Squares of differential operators for a position-dependent mass

(a) On the line, with p = −i d/dx, let H = (1/2)px²p + p² + 2x² + (1/2)x. Enclose E₀, the infimum of ⟨H⟩.
(b) As in (a), with H = (1/2)px²p + p² + 2x² + x.
(c) As in (a), with H = (1/2)px²p + p² + 2x² + 4x.

Bounds are rounded outwards (lower ones down, upper ones up). Gaps and percentages come from the rounded numbers as printed.

(a) H is real, so take ψ real. Products are reduced by parts: ∫fψψ′ = −½∫f′ψ².

The squares
  (1/2)‖xψ′‖² = ⟨(1/2)px²p⟩
  ‖ψ′ + (7/5)xψ + (1/5)ψ‖² = ⟨p² + (49/25)x² + (14/25)x − 34/25⟩
  (1/25)‖xψ − (3/4)ψ‖² = ⟨(1/25)x² − (3/50)x + 9/400⟩
add up to ⟨H − 107/80⟩, so E₀ ≥ 107/80 > 1.337.

Mixing xψ′ into the squares does better:
  (1/2)‖xψ′ − (1/10)xψ + (2/5)ψ‖² = ⟨(1/2)px²p + (1/200)x² + (3/50)x − 3/25⟩
  ‖ψ′ + (7/5)xψ + (3/20)ψ‖² = ⟨p² + (49/25)x² + (21/50)x − 551/400⟩
  (7/200)‖xψ + (2/7)ψ‖² = ⟨(7/200)x² + (1/50)x + 1/350⟩
These add up to ⟨H − 837/560⟩, so E₀ ≥ 837/560 > 1.494.

The state e^(−7(x + 1/5)²/10) has ⟨px²p⟩ = 389/500, ⟨p²⟩ = 7/10, ⟨x²⟩ = 139/350 and ⟨x⟩ = −1/5, so E₀ ≤ 389/1000 + 7/10 + 139/175 − 1/10 = 12483/7000 < 1.784.

So 1.494 ≤ E₀ ≤ 1.784, a gap of 19% of the height above the least value of H's Weyl symbol (1.52). Numerically (uncertified) E₀ ≈ 1.7378. On the same scale the lower bounds 1.337 and 1.494 miss it by 26% and 16%, and the upper by 3.0%.

(b) The squares
  (1/2)‖xψ′‖² = ⟨(1/2)px²p⟩
  ‖ψ′ + (7/5)xψ + (7/20)ψ‖² = ⟨p² + (49/25)x² + (49/50)x − 511/400⟩
  (1/25)‖xψ + (1/4)ψ‖² = ⟨(1/25)x² + (1/50)x + 1/400⟩
add up to ⟨H − 51/40⟩, so E₀ ≥ 51/40 = 1.275.

Mixing xψ′ into the squares does better:
  (1/2)‖xψ′ − (1/5)xψ + (2/5)ψ‖² = ⟨(1/2)px²p + (1/50)x² + (3/25)x − 3/25⟩
  ‖ψ′ + (7/5)xψ + (3/10)ψ‖² = ⟨p² + (49/25)x² + (21/25)x − 131/100⟩
  (1/50)‖xψ + ψ‖² = ⟨(1/50)x² + (1/25)x + 1/50⟩
These add up to ⟨H − 141/100⟩, so E₀ ≥ 141/100 = 1.41.

The state e^(−3(x + 1/4)²/4) has ⟨px²p⟩ = 51/64, ⟨p²⟩ = 3/4, ⟨x²⟩ = 19/48 and ⟨x⟩ = −1/4, so E₀ ≤ 51/128 + 3/4 + 19/24 − 1/4 = 649/384 < 1.691.

So 1.410 ≤ E₀ ≤ 1.691, a gap of 18% of the height above the least value of H's Weyl symbol (1.53). Numerically (uncertified) E₀ ≈ 1.6553. On the same scale the lower bounds 1.275 and 1.410 miss it by 25% and 16%, and the upper by 2.3%.

(c) The squares
  (1/2)‖xψ′‖² = ⟨(1/2)px²p⟩
  ‖ψ′ + (7/5)xψ + (7/5)ψ‖² = ⟨p² + (49/25)x² + (98/25)x + 14/25⟩
  (1/25)‖xψ + ψ‖² = ⟨(1/25)x² + (2/25)x + 1/25⟩
add up to ⟨H + 3/5⟩, so E₀ ≥ −3/5 = −0.6.

Mixing xψ′ into the squares does better:
  (1/2)‖xψ′ − xψ − (1/2)ψ‖² = ⟨(1/2)px²p + (1/2)x² + (3/2)x + 3/8⟩
  ‖ψ′ + (6/5)xψ + ψ‖² = ⟨p² + (36/25)x² + (12/5)x − 1/5⟩
  (3/50)‖xψ + (5/6)ψ‖² = ⟨(3/50)x² + (1/10)x + 1/24⟩
These add up to ⟨H + 13/60⟩, so E₀ ≥ −13/60 > −0.22.

The state e^(−5(x + 3/4)²/8) has ⟨px²p⟩ = 141/128, ⟨p²⟩ = 5/8, ⟨x²⟩ = 77/80 and ⟨x⟩ = −3/4, so E₀ ≤ 141/256 + 5/8 + 77/40 − 3 = 129/1280 < 0.11.

So −0.22 ≤ E₀ ≤ 0.11, a gap of 19% of the height above the least value of H's Weyl symbol (1.75). Numerically (uncertified) E₀ ≈ −0.003. On the same scale the lower bounds −0.60 and −0.22 miss it by 34% and 12%, and the upper by 6.5%.